²²Ne in the d5/2–s1/2–d3/2 shell model with a quadrupole force, spin 0

²²Ne is modelled as two protons and four neutrons outside an inert ¹⁶O core, in the finite basis of the orbits 0d5/2, 1s1/2 and 0d3/2 at ε = 0, 0.9 and 5.1 MeV. They interact only through the force −0.4 MeV·(r₁r₂/b²)² P₂(cos θ₁₂) between distinct nucleons, for oscillator orbitals of length b. Bound E, the lowest of the 216 levels with spin I = 0.

Bounds are rounded outwards (lower ones down, upper ones up). Gaps come from the printed numbers, and each set of other percentages is rounded to sum to 100%, counting any unlisted rest.

Diagonal elements of the interaction V, in MeV:
d5/2–d5/2, J = 0…5: −1.12, −0.74, −0.11, 0.46, 0.56, −0.40
d5/2–s1/2, J = 2, 3: 0.16, −0.80 (T = 0) and −0.16, 0.80 (T = 1)
d5/2–d3/2, J = 1…4: −0.87, 0.30, 0.43, −0.40 (T = 0) and −0.70, −0.08, 0.80, −0.16 (T = 1)
s1/2–s1/2, J = 0, 1: 0, 0
s1/2–d3/2, J = 1, 2: −0.80, −0.16 (T = 0) and 0.80, 0.16 (T = 1)
d3/2–d3/2, J = 0…3: −0.98, −0.20, 0.59, −0.20
Between J = 0 pairs in d5/2, s1/2, d3/2, V ≈ [−1.12, −1.39, −0.34; −1.39, 0, −1.13; −0.34, −1.13, −0.98].

Average over all determinants of protons (d5/2)², neutrons (d5/2)⁴. Pair counts times means of the unrounded V, isospin 0 then 1, are (14/3)·(−0.160) + (31/3)·0.224 for d5/2–d5/2. With Σε = 0, this centroid, taken without regard to spin, is 1.57.

H is the sum over 15 pairs of V + (ε₁ + ε₂)/5, whose lowest eigenvalues, with their (J, T), are at least −2.201 (0, 1), −2.070 (1, 0), −1.621 (3, 0) and −1.364 (2, 1). So E ≥ 15·(−2.201) ≥ −33.02. By Yang's bound one pair state holds at most 6·20/(2·24) = 5/2 pairs, so filling the multiplets gives E ≥ (15/2)·(−2.201) + (15/2)·(−2.070) ≥ −32.04.

Minimizing ⟨H⟩ over two-body density matrices that obey necessary conditions gives a lower bound. Coupled to good angular momentum, the matrix has 63 entries, with ⟨I²⟩ = 0 and ⟨T²⟩ ≥ 2. D, Q and G require ⟨O†O⟩ ≥ 0 for O = aa, a†a† and a†a, and T1 and T2 require ⟨O†O + OO†⟩ ≥ 0 for a†a†a† and a†a†a, in blocks labelled by the rank and isospin of O. Where a row's optimum clearly violates a block not yet imposed, one is named. The last row gives up isospin averaging, to fix exactly Z = 2 valence protons.
conditions | blocks, largest size | E ≥ | gap | violated eigenvalue | time
D | 10, 5 | −23.62 | 134% | G(1, 0): −1.8 | 30 ms
DQ | 20, 5 | −23.62 | 134% | G(1, 0): −1.8 | 40 ms
DG | 22, 8 | −11.69 | 23% | T2(5/2, 1/2): −0.13 | 0.1 s
DQG | 32, 8 | −11.69 | 23% | T2(5/2, 1/2): −0.13 | 0.1 s
+T1 | 45, 22 | −11.68 | 23% | T2(5/2, 1/2): −0.13 | 0.3 s
+T2 | 60, 66 | −10.08 | 8.1% | – | 1 s
+sharp Z | 64, 130 | −9.45 | 2.2% | – | 16 s
From above, diagonalization (4,206 states, 0.2 s) gives −9.21. So −9.45 ≤ E ≤ −9.21 MeV, with the lower bound from the +sharp Z row, whose own certificate isn't printed. Gaps to that upper bound are shares of 10.78 MeV, the trial state's gain below the centroid.

In the trial state, the DQG certificate's squares make up its gap of 2.48 MeV (G 63%, D 37%). Of its 12 G blocks, these matter most. Listed, from unrounded values, are the lowest eigenvalue at the DQ optimum, the MeV lost if the block is dropped, its squares' value in the trial state, and the main transitions in its leading square (where that is well determined).
block | eigenvalue | loss | value | transitions
(1, 0) | −1.82 | 1.6 | 0.15 | –
(1, 1) | −0.46 | 0.84 | 0.71 | 60% d3/2→d5/2, 17% s1/2→s1/2, 14% d5/2→d5/2
(3, 0) | −0.89 | 0.44 | 0.30 | 31% d3/2→d5/2, 24% d5/2→s1/2, 21% d5/2→d5/2
(2, 0) | −0.86 | 0.11 | 0.31 | 84% d3/2→d5/2, 12% d5/2→d5/2

The orbits' occupations (uncertified), and the number of pairs in the fullest J = 0 isotriplet:
optimum | d5/2 | s1/2 | d3/2 | pairs
DQ | 3.63 | 1.93 | 0.44 | 10.00
DQG | 4.14 | 1.45 | 0.41 | 1.75
+T1 | 4.17 | 1.42 | 0.41 | 1.89
+T2 | 4.38 | 1.22 | 0.40 | 1.20
diagonalization | 4.45 | 1.17 | 0.38 | 1.28

With ⟨H⟩ ≤ −9.21 added, the last rung proves that the lowest state has, on average, 3.98 to 4.82 nucleons in d5/2, 0.85 to 1.57 in s1/2 and 0.20 to 0.64 in d3/2. So d5/2 holds at least 1.18 fewer than the 6 of simple filling.